Uncertainty principles compared for a three-term power-law potential in two dimensions

(a) A particle in two dimensions has H = −∇² + V with V = r²/2 − r/2 + 8/r² (ħ²/2m = 1). E₀ is its lowest energy with angular momentum ℓ = 1. Find which inequalities for the kinetic energy T bound E₀, and how well.
(b) As in (a), with V = r²/2 − 2r + 8/r².

Bounds are rounded outwards (lower ones down, upper ones up). Gaps and percentages come from the rounded numbers as printed.

(a) Writing ψ = re^(iθ)f(r) makes f a radial function in 4 dimensions, with ∇²f = f″ + 3f′/r and weight r³.

The radial field r^q has divergence (q + 3)r^(q − 1), so Cauchy–Schwarz gives 4T⟨r^(2q)⟩ ≥ (q + 3)²⟨r^(q − 1)⟩². The power means ⟨r^k⟩^(1/k) grow with k.

Hardy, q = −1. T ≥ ⟨1/r²⟩, so H ≥ U = r²/2 − r/2 + 9/r², and
  r²(U − 127/40) = r⁴/2 − r³/2 − 127r²/40 + 9 = (1/2)(r² − r/2 − 15/4)² + (9/20)(r − 25/12)² + 1/64 ≥ 0
gives E₀ ≥ 127/40 = 3.175.

Coulomb, q = 0. With s = 1/⟨1/r⟩, T ≥ 9/(4s²). But ⟨r⟩ ≥ s points the wrong way for −r/2, so the minimum of s²/2 − s/2 + 41/(4s²), about 3.431, is not shown to be a bound.

Heisenberg, q = 1. With s = √⟨r²⟩, T ≥ 4/s², while ⟨r²⟩ = s², ⟨r⟩ ≤ s and ⟨1/r²⟩ ≥ 1/s². So ⟨H⟩ ≥ F = s²/2 − s/2 + 12/s², and
  s²(F − 15/4) = s⁴/2 − s³/2 − 15s²/4 + 12 = s(s − 7/3)²(s/2 + 11/6) + (25/12)(s − 12/5)² + s/54 ≥ 0
gives E₀ ≥ 15/4 = 3.75.

Upper bound. The mean energy of any trial state is at least E₀. The state f = r² e^(−a²r²/2) has ⟨rⁿ⁺²⟩/⟨rⁿ⟩ = (n + 8)/(2a²) and ⟨r⟩ = 35√π/(32a), and kinetic energy 4a²/3. So ⟨H⟩ = 4a²/3 + 2/a² − 35√π/(64a) + 8a²/3, which has a minimum near a = 0.797, and a = 4/5 gives E₀ ≤ 64/75 + 25/8 − 175√π/256 + 128/75 < 4.4734.

So 3.7500 ≤ E₀ ≤ 4.4734, a gap of 48% of the height above the bottom of the well (1.51). Numerically (uncertified) E₀ ≈ 4.47272. On the same scale the lower bounds 3.1750 and 3.7500 miss it by 86% and 48%, and the upper by 0.045%.

(b) Hardy, q = −1. T ≥ ⟨1/r²⟩, so H ≥ U = r²/2 − 2r + 9/r², and
  r²(U + 8/15) = r⁴/2 − 2r³ + 8r²/15 + 9 = (1/2)(r² − 2r − 9/4)² + (18/23)(r − 23/8)² + r²/1380 ≥ 0
gives E₀ ≥ −8/15 > −0.534.

Coulomb, q = 0. With s = 1/⟨1/r⟩, T ≥ 9/(4s²). But ⟨r⟩ ≥ s points the wrong way for −2r, so the minimum of s²/2 − 2s + 41/(4s²), about −0.3772, is not shown to be a bound.

Heisenberg, q = 1. With s = √⟨r²⟩, T ≥ 4/s², while ⟨r²⟩ = s², ⟨r⟩ ≤ s and ⟨1/r²⟩ ≥ 1/s². So ⟨H⟩ ≥ F = s²/2 − 2s + 12/s², and
  s²(F + 7/40) = s⁴/2 − 2s³ + 7s²/40 + 12 = (1/2)(s² − 2s − 27/10)² + (7/8)(s − 108/35)² + 33/1400 ≥ 0
gives E₀ ≥ −7/40 = −0.175.

Upper bound. The state f = r² e^(−a²r²/2) has ⟨rⁿ⁺²⟩/⟨rⁿ⟩ = (n + 8)/(2a²) and ⟨r⟩ = 35√π/(32a), and kinetic energy 4a²/3. So ⟨H⟩ = 4a²/3 + 2/a² − 35√π/(16a) + 8a²/3, which has a minimum near a = 0.654, and a = 2/3 gives E₀ ≤ 16/27 + 9/2 − 105√π/32 + 32/27 < 0.462.

So −0.175 ≤ E₀ ≤ 0.462, a gap of 58% of the height above the bottom of the well (1.10). Numerically (uncertified) E₀ ≈ 0.4433. On the same scale the lower bounds −0.534 and −0.175 miss it by 89% and 56%, and the upper by 1.7%.